Antiferromagnetic spin-1 bosons on the diamond lattice at filling 1/2

Each site of the infinite diamond lattice holds any number of spin-1 bosons, with Cartesian components a, b, c, total number n and total spin S. A site has 4 neighbours.
H = −Σ_⟨ij⟩ K_ij + Σ u_i, with K_ij = a_i†a_j + b_i†b_j + c_i†c_j + h.c. and u = 5n(n − 1) + (5/4)(S² − 2n).
Bound e, the lowest energy per site at mean density ⟨n⟩ = 1/2.

Bounds and percentage ranges are rounded outwards (lower ends down, upper ends up). Gaps and other percentages come from the printed numbers.

Anderson's bound writes H as a sum of overlapping cluster Hamiltonians h, each at least its lowest level. A chemical potential handles the density: replacing u by v = u + 2n shifts e by 1. Each h conserves N = Σ n, so small N can be diagonalized (levels at or near the minimum are rounded down, to certified floors). For the tail of large N, h is bounded by a sum of one-site floors, since ±K_ij ≤ n_i + n_j, and S² ≥ 0 gives u ≥ −(15/2)n + 5n².
A bond has h = −K₁₂ + ¼(v₁ + v₂). For N = 0…3 the lowest levels are 0, −0.5001, −0.47, 0.92. For whole n the floor is 1.25n² − 2.375n ≥ 2n − 3.75 on each end, so h ≥ 2N − 7.5, which is at least 0.5 from N = 4 on. So e ≥ −1 + 2 × (−0.5001) ≥ −2.001.

Trial states bound e from above. The best Gutzwiller product of one-site states that was found has probabilities P(0), P(1), … ≈ 0.534, 0.432, 0.033, 0.001, <0.001, … with a condensate amplitude of 0.65. From its unrounded amplitudes, on-site energy 0.2788 and hopping −1.6926 give e ≤ −1.413. Products of clusters of 2 sites, holding 1/4 of the bonds, give −1.426.

In the table, a cluster's bonds first have equal weights within a class, each with its share of its ends. Then each u, n and bond gets its own weight. The chemical potential is optimized for every entry. Sectors up to the listed N are certified one by one, on symmetric states, which hold the lowest level by Perron–Frobenius. A star is all the bonds at one site. Gaps from the reweighted bounds to −1.426 are relative to T = 1.70, the size of the hopping energy in the cluster product.
clusters | sites | N ≤ | states in the largest sector | e ≥ (equal) | e ≥ (reweighted) | gap | seconds
bonds | 2 | 11 | 2184 | −2.001 | −2.001 | 34% | 0.3
pairs of adjacent bonds | 3 | 7 | 3312 | −1.796 | −1.796 | 22% | 0.3
stars | 5 | 10 | 110685 | −1.668 | −1.661 | 14% | 22

Once averaged over the lattice's symmetries, a state has the same ⟨n⟩, ⟨u⟩ and ⟨K⟩ throughout each class, and reweighting exploits that. The optimum of the equally weighted stars has these uncertified averages:
part | averages | its best share of the class's u or K
α: 1 site of degree 4 | ⟨n⟩ = 0.55, ⟨u⟩ = 0.235 | 0.54
β: 4 sites of degree 1 | ⟨n⟩ = 0.45, ⟨u⟩ = 0.153 | 0.46
4 bonds α–β | ⟨K⟩ = 0.93 | 1.00
After reweighting, ⟨u⟩ = 0.197 on sites and ⟨K⟩ = 0.93 on bonds. Leaving the weights of n or of u unoptimized gives −1.664 or −1.661. With all weights free, also making equivalent sites agree on every P(n) up to n = 4 gives −1.660. At the reweighted optimum (−1.661) the 5-site cluster has N = 2 and 3 with weights 0.50 and 0.50, and P(n) ≈ 0.533, 0.435, 0.032, <0.001, … on a site of degree 4, against 0.533, 0.434, 0.032, 0.001, <0.001, … in the cluster product. Thus −1.660 ≤ e ≤ −1.426, and the Gutzwiller bound is too high by 0.76% to 15% of T.

With the hopping scaled by s, using reweighted pairs of adjacent bonds:
s | e ≥ | Gutzwiller e ≤
1/4 | −0.396 | −0.280
1/2 | −0.843 | −0.619
3/4 | −1.314 | −1.001
5/4 | −2.283 | −1.845
3/2 | −2.775 | −2.291
2 | −3.763 | −3.209
As e is concave in s, the true hopping energy at s = 1 is at least (−3.763 + 1.426)/1 = −2.337 and at most (−1.426 + 0.396)/0.75 < −1.373.